Random isotopes in a harmonic diamond lattice: the zero-point energy

Atoms of mass 1 on an infinite diamond lattice move in three dimensions. A spring along the unit vector d costs ½K(d·(x_i − x_j))², with K = 2 to first neighbours (2 springs per atom) and K = 1 to second neighbours (6 springs per atom). Independently, with probability 1/2, each atom has its mass multiplied by 3.
Bound the quantum ground-state energy per atom, e, with ħ = 1.

Bounds and ranges, including those in percent, are rounded outwards (lower ends down, upper ends up). Gaps and other percentages come from the printed bounds.

Let ξ = 1 or 1/3 be the factor on an atom's inverse mass, so that ξ_k = ⟨ξᵏ⟩ = 2/3, 5/9, 14/27, 41/81. With D the force-constant matrix in mass-weighted coordinates, e = ½ tr √D per atom. This is 3.73937 to 3.74001 if every ξ = 1, and 2.15892 to 2.15930 if every ξ = 1/3. It is jointly concave in the ξ's and, as a trace norm, jointly convex in their square roots. By Jensen's inequality, the uniform crystal with ξ = 2/3 gives e ≤ 3.0537, and that with ξ = 0.622 ≤ ⟨√ξ⟩² gives e ≥ 2.9491. The latter is also the energy of two pure domains, up to rounding.

At most μ₀ = 3 modes per atom can have ω > 0. The moments μ_k = tr Dᵏ per atom are sums over closed walks on the atoms. Staying has the matrix weight Σ K ddᵀ/m, and stepping along a spring −K ddᵀ/m. Using one atom j times brings a factor ξ_j:
μ₁ = 20ξ₁ = 40/3
μ₂ = (400/3)ξ₂ + 28ξ₁² = 2336/27
μ₃ = (8000/9)ξ₃ + 560ξ₁ξ₂ − 26ξ₁³ = 160528/243
μ₄ = (160000/27)ξ₄ + (44800/9)ξ₁ξ₃ + (23084/9)ξ₂² − (968/3)ξ₁²ξ₂ + (155/3)ξ₁⁴ = 11902580/2187

Now 2e sums ω over the modes, and μ_k sums ω²ᵏ. By Hölder's inequality, e ≤ ½√(μ₀μ₁) ≤ 3.1623 and e ≥ ½√(μ₁³/μ₂) ≥ 2.6171. Polynomials that are nonnegative for ω ≥ 0 and have no odd power beyond ω, summed over the modes, do better:
(ω − 1.5)²(ω − 3)²(ω² + 9ω + 24.75) = ω⁶ − 27ω⁴ + 379.6875ω² − 820.125ω + 501.1875 ≥ 0, so 1640.25e ≤ 501.1875μ₀ + 379.6875μ₁ − 27μ₂ + μ₃, or e ≤ 2.9817.
ω(ω − 2)²(ω − 3)²(31ω³ + 310ω² + 1111ω + 1500) = 31ω⁸ − 842ω⁶ + 8623ω⁴ − 50004ω² + 54000ω ≥ 0, so 108000e ≥ 50004μ₁ − 8623μ₂ + 842μ₃ − 31μ₄, or e ≥ 2.8535.

Such polynomials with n double roots need the moments up to μ_2n, and the best roots are Gauss nodes. The moments are exact, from an expansion in the fluctuations of ξ with the listed number of terms.
n | μ_2n/μ_(2n−1) | terms | e ≥ | e ≤ | gap/upper bound | seconds from n − 1 to n
2 | 8.24 | 13456 | 2.867 | 2.980 | 3.8% | 0.04
3 | 8.85 | 207916 | 2.924 | 2.962 | 1.3% | 0.6
4 | 9.20 | 2967060 | 2.9409 | 2.9567 | 0.53% | 9
The moments haven't caught up with the lower bound from uniform crystals, and 2.9491 ≤ e ≤ 2.9567.

The random mixture lies at most 0.26% above two pure domains. At other probabilities, with n = 3 or the domains for the lower bound:
probability | μ₁ | μ₂ | e ≥ | e ≤ | excess over domains
0.1 | 56/3 | 98464/675 | 3.5813 (domains) | 3.5885 | at most 0.21%
0.25 | 50/3 | 3325/27 | 3.3442 (domains) | 3.3541 | at most 0.30%
0.75 | 10 | 463/9 | 2.5540 (domains) | 2.5657 | at most 0.46%
0.9 | 8 | 2336/75 | 2.3169 (domains) | 2.3248 | at most 0.34%